Delsarte–Yudin bounds for 16 particles on the sphere S¹³ with the Coulomb repulsion 1/r

N = 16 classical particles lie on the unit sphere in ℝ¹⁴, and r is the chord between two. The energy E sums 1/r over all 120 pairs, and E₀ is its minimum.

Bounds are rounded outwards (lower ones down, upper ones up). Gaps come from the printed bounds.

With t = x·y = 1 − r²/2, a pair has f(t) = 1/(2 − 2t)^(1/2). The zonal polynomials of S¹³ are P₁ = t, P₂ = (14t² − 1)/13, P₃ = (16t³ − 3t)/13, P₄ = (96t⁴ − 32t² + 1)/65, … By the addition theorem, each structure factor S_k = 1 + (1/8) Σ_pairs P_k(t) is a sum of squares. For h = Σ c_k P_k,
E = 128 c₀ − 8 h(1) + Σ_pairs (f − h) + 8 Σ_(k≥1) c_k S_k,
so E₀ ≥ 128 c₀ − 8 h(1) if h ≤ f and c₁, c₂, … ≥ 0.

Where should h touch f? The uniform moments are ⟨t^j⟩ = 0, 1/14, 0, … If S₁ to S_m vanished, a particle's 15 partners would have Σ t^j = 16⟨t^j⟩ − 1 = −1, 1/7, −1, … up to j = m. Rule m, the Gauss or Radau quadrature for these sums, puts w partners at each root t of a polynomial. As f's derivatives are nonnegative, its Hermite interpolant there is an h ≤ f. Each has c_k ≥ 0, and proves E₀ ≥ 8 Σ w f. The last column is the rule's own 1 + Σ w P_(m+1)(t), which no real configuration can make negative. All entries are calculated from the unrounded t and w.
m | polynomial | t (w) | f(t) | lower bound | S_(m+1)
1 | 15t + 1 | −1/15 (15) | 0.6847 | 82.158 | −0.082
2 | (t + 1)(49t + 3) | −1 (0.09), −0.061 (14.91) | 0.5000, 0.6864 | 82.2391 | 1.1
At m = 3, 7t² + 91t + 6 has a root outside (−1, 1). Rule 2 has S₄ = 1.3, S₅ = 0.85, S₆ = 1.0, S₇ = 0.94, S₈ = 1.1, and nothing negative up to k = 14, so by duality those degrees add nothing.

For an explicit h of degree 2, round the nodes to −1, −0.05, −0.05 (doubled where h is tangent). Calculated unrounded and shown to 6 decimals, f's divided differences are
order 0: 0.5, 0.690066, 0.690066
order 1: 0.200069, 0.328603
order 2: 0.135299
h = 0.5 + 0.200069(t + 1) + 0.135299(t + 1)(t + 0.05)
= 0.706834 + 0.342133t + 0.135299t²
= 0.716498 + 0.342133 P₁ + 0.125634 P₂.
Here f − h = (t + 1)(t + 0.05)² f⁽³⁾(ξ)/6 ≥ 0, h(1) = 1.184265 and E₀ ≥ 82.237.

The best of 1000 numerical descents has, numerically, the same distances around every particle. Its pairs lie at t = −1/7 (×56), 0 (×64), where f = 0.6614, 0.7071. Its verified energy gives 82.2391 ≤ E₀ ≤ 82.2954. Random positions average 87.544, so the correlation energy (the amount that the upper bound saves) is 5.249. Relative to the correlation energy, the gap is 2.6% at degree 1 and 1.1% at 2.

Of the remaining gap of 0.0563, Σ (f − h) supplies over 99.9% (all shares are uncertified, and from unrounded values). Here the trial's pairs are assigned to the relaxed optimum's nearest shell in t:
r | partners, relaxed | partners, trial | share of gap
1.457 | 14.9 | 15 | over 99.9%
2.000 | 0.087 | 0 | 0%
The S_k supply under 0.1%. Forbidding P_k at degree 2 adds the last column to the relative gap. A 0 means zero within the solvers' tolerance.
k | c_k | loss
1 | 0.340 | 424%
2 | 0.123 | 1.5%
In every row, the relaxed S_k, trial S_k and share of gap are 0.

No slack term can exceed the gap, so a ground state has every r ≥ 1.07 (by interval bounds on the last f − h; the trial's least is 1.414) and S₁ ≤ 0.0563/(8c₁) ≤ 0.021, or |Σx| ≤ 0.58.